The order of the low levels of BeH₂⁴⁺ (isosceles triangle with apex angle 90°, R = 1.25 bohr)

Two electrons move in the continuum around fixed nuclei: Be and H(2) are each a distance R from H(1), at an angle of 90°, where R = 1.25. In atomic units Ĥ = h₁ + h₂ + 1/r₁₂, with h = −∇²/2 − 4/r_Be − 1/r_H(1) − 1/r_H(2). Energies omit the nuclear repulsion, 1/1.25 + 4/1.25 + 4/1.7678 ≈ 6.263. The point group is Cs, with Be at (0.47, 0, 0), H(1) at (−0.65, −0.56, 0) and H(2) at (−1.21, 0.56, 0). Levels are numbered 1¹A′, 2¹A′, … in each sector. How much of their order can be proved?

Bounds are rounded outwards (lower ones down, upper ones up). Gaps come from the printed numbers.

The states of h below −1.38 are counted by the eigenvalues above 1 of its Birman–Schwinger kernel. Expanding that in 1518 Sturmians, with a bound on the rest, shows that eigenvalue number 15 is at most 0.953, so there are only 14: 10×a′ + 4×a″. Gaussian orbitals |i⟩ approximate those, and 11×a′ + 4×a″ more allow for correlation. Bounds on their residuals prove h ≥ Σ eᵢ|i⟩⟨i| − 1.38(1 − P), where P projects on all 29. These are the main ones used below, with their radius about the centre of charge, their mean inverse distance from each kind of centre (which shows where they sit) and their e:

orbital | √⟨r²⟩ | ⟨1/r_Be⟩ | ⟨1/r_H(1)⟩ | ⟨1/r_H(2)⟩ | e
1a′ | 0.625 | 3.99 | 0.81 | 0.57 | −9.376
2a′ | 1.10 | 1.01 | 1.44 | 0.97 | −4.101
3a′ | 1.27 | 1.01 | 0.82 | 0.72 | −3.328
1a″ | 1.27 | 1.06 | 0.72 | 0.56 | −3.206
4a′ | 1.7 | 1.07 | 0.53 | 0.42 | −2.910
5a′ | 1.8 | 0.76 | 0.70 | 1.11 | −2.350

Without repulsion a configuration has its bare energy, the sum of its e. A state with an electron outside P is only known to lie above −9.376 − 1.38 = −10.756, a ceiling on every bound from these orbitals. Bazley's projection restores part of the repulsion: by Cauchy–Schwarz, 1/r₁₂ is at least the operator that is (Q r₁₂ Q)⁻¹ on a set Q of configurations and 0 elsewhere, so that replacement lowers every level. Here Q holds all 841 products, and the true Ĥ in the same space gives upper bounds (10 s). Each gap is relative to the level's distance below the one-electron ion at −9.374.

level | leading configuration (uncertified) | its bare energy | lower | upper | gap
1¹A′ | (1a′)² 98% | −9.376 − 9.376 = −18.752 | −16.571 | −16.402 | 2.4%
1³A′ | 1a′ 2a′ 98% | −9.376 − 4.101 = −13.477 | −12.669 | −12.659 | 0.30%
2¹A′ | 1a′ 2a′ 95% | −9.376 − 4.101 = −13.477 | −12.572 | −12.541 | 0.98%
2³A′ | 1a′ 3a′ 95% | −9.376 − 3.328 = −12.704 | −11.860 | −11.849 | 0.44%
3¹A′ | 1a′ 3a′ 92% | −9.376 − 3.328 = −12.704 | −11.798 | −11.775 | 0.96%
1³A″ | 1a′ 1a″ 96% | −9.376 − 3.206 = −12.582 | −11.705 | −11.691 | 0.60%
1¹A″ | 1a′ 1a″ 92% | −9.376 − 3.206 = −12.582 | −11.631 | −11.603 | 1.3%
3³A′ | 1a′ 4a′ 96% | −9.376 − 2.910 = −12.286 | −11.489 | −11.479 | 0.48%
4¹A′ | 1a′ 4a′ 91% | −9.376 − 2.910 = −12.286 | −11.395 | −11.365 | 1.5%
4³A′ | 1a′ 5a′ 94% | −9.376 − 2.350 = −11.726 | −11.092 | −11.062 | 1.8%
5¹A′ | 1a′ 5a′ 91% | −9.376 − 2.350 = −11.726 | −11.037 | −10.985 | 3.2%

The same calculation puts every other level at −10.877 or above, so exactly 6·1 + 5·3 = 21 states lie lower, counting each level's spin and spatial degeneracy. The proved order is 1¹A′ < 1³A′ < 2¹A′ < 2³A′ < 3¹A′ < 1³A″ < 1¹A″ < 3³A′ < 4¹A′ < 4³A′ < 5¹A′.

Separate Temple–Lehmann bounds with correlated Gaussians narrow 1¹A′ to [−16.4111288, −16.4110963], 1³A′ to [−12.660787, −12.660323] and 1³A″ to [−11.693851, −11.693145].

Where one configuration makes up at least half of both a triplet and a singlet of the same symmetry, the best of these enclosures test Hund's rule. The means are those of the pure configuration in each spin:

configuration | levels | ⟨r₁₂⟩ | ⟨1/r₁₂⟩ | singlet − triplet | lower level
1a′ 2a′ | 1³A′, 2¹A′ | 1.36, 1.31 | 0.855, 1.01 | [0.088323, 0.119787] | triplet
1a′ 3a′ | 2³A′, 3¹A′ | 1.31, 1.25 | 0.913, 1.05 | [0.051, 0.085] | triplet
1a′ 1a″ | 1³A″, 1¹A″ | 1.26, 1.19 | 0.949, 1.10 | [0.062145, 0.090851] | triplet
1a′ 4a′ | 3³A′, 4¹A′ | 1.40, 1.36 | 0.854, 1.03 | [0.084, 0.124] | triplet
1a′ 5a′ | 4³A′, 5¹A′ | 1.89, 1.87 | 0.669, 0.756 | [0.025, 0.107] | triplet